The saturation field of the Hubbard model with exchange on a two-dimensional net with triangles, four-rings and four sites per cell

Spin-½ electrons move on an infinite two-dimensional lattice with sites A, B, C and D in each cell. Each cell's bonds, with the far end's cell offset in brackets, are of five types:
  α: A–C, A–D
  β: B–D, C–B(1,0)
  γ: C–D
  δ: B–B(1,0)
  ζ: B–B(0,1)
Coordination numbers are 2 for A, 6 for B, and 3 for C and D.

  H = Σ_bonds [−t T_ij + J S_i·S_j] + Σ_sites U d_i,

with T_ij = Σ_σ (c†_iσ c_jσ + h.c.), n_i = n_i↑ + n_i↓, d_i = n_i↑ n_i↓ and S_i the spin at i. Here t = 1, J = −0.4 and U = 3. There is n = 1 electron per site. A field adds −ω times the total Sᶻ. What is the least ω = ω_c at which the state with all spins up is a ground state?

Bounds are rounded outwards (lower ones down, upper ones up), and Lanczos's values of Δ up. Percentages come from the printed bounds.

A lower bound on ω_c. The polarized state cannot hop, and is an eigenstate of H with energy −0.175 per site. If one flipped spin changes H by Δ, a dilute gas of them wins for ω < −Δ. Apply S⁻_B, summed over the cells R with phase exp(ik·R) at k = (π, π). Lanczos's recursion from this state has the diagonal elements 2, 5154/1255, ≈4.0550, ≈3.9887, ≈4.2128 and squared couplings 20.08, ≈25.304, ≈22.822, ≈20.811. Numbers marked ≈ are rounded from exact fractions, which the later steps use. Two vectors give Δ ≤ −1.5498, and further ones −3.2192, −4.0383 and −4.4254.
A larger basis has every configuration, up to translation, that H reaches in a few steps from a flip within one site. With 122 of them, the lowest Δ is about −1.855 at k = (0, 0), −1.867 at (0, π/2), −2.136 at (0, π), −3.446 at (2π/3, 2π/3), −2.671 at (π, 0), −3.439 at (π, π/2) and −4.085 at (π, π). At k = (π, π) the proved bounds are:
steps | configurations | ω_c is at least
1 | 18 | 1.6173
2 | 48 | 3.2921
3 | 122 | 4.0851
4 | 264 | 4.4825
6 | 744 | 4.8080
The flip can also fall apart. A hole at k = (π, π) changes H by at most −4.0051, and a distant down electron at k = (0, 0) by at most −1.0852, so ω_c ≥ 5.0903, which is better.

An upper bound. Spread the terms of one cell of H − ωSᶻ − μ Σ n_i over equivalent places in a cluster operator h, or in several (I, II, …). The whole is then a positive sum of symmetric copies of these, so if all spins up is lowest in each, it is an exact ground state. The table has the least ω for which this was proved, with each type of term's total shared equally and with the shares optimized. In equal sharing, each of several clusters counts once for every symmetric copy that it has per cell. The equivalent sites are C ~ D. Sites are named by position, so B10 is site B of cell (1,0).
row | sites | bonds | equal weights | optimized | excess over 5.0903 | seconds
(a) | A00 C00 D00; B00 C00 B10; B00 D00 B01 | 2α 1γ; 1β 1δ; 1β 1ζ | 9.436 | 6.183 | 21% | 0.4
(b) | A00 B00 C00 D00; B00 B01 B10 B11 | 2α 1β 1γ; 2δ 2ζ | 8.440 | 5.711 | 12% | 0.2
(c) | A00 B00 C00 D00; B01 C01 B10 B11 | 2α 1β 1γ; 1β 1δ 1ζ | 7.546 | 5.852 | 15% | 0.4
(d) | A00 B00 C00 D00 B10; A00 B00 C00 D00 B01 | 2α 2β 1γ 1δ; 2α 1β 1γ 1ζ | 16.527 | 6.147 | 21% | 0.7
(e) | A00 B00 C00 D00 B01 B10 | 2α 2β 1γ 1δ 1ζ | 6.331 | 5.832 | 15% | 0.8
(f) | A00 B00 C00 D00 B01 B10 B11 | 2α 2β 1γ 2δ 2ζ | 5.761 | 5.675 | 11% | 2
(g) | A01 B01 C01 D01 B10 B11 D11 | 2α 3β 1γ 1δ 1ζ | 6.387 | 5.813 | 14% | 3

Row (f) is best, and equal weights reach only 5.761. Result: 5.0903 ≤ ω_c ≤ 5.675. So no larger complex can lie more than 0.5847 per flip below the best of the trial states. The upper bound comes from row (f), by a separate certificate that is not shown.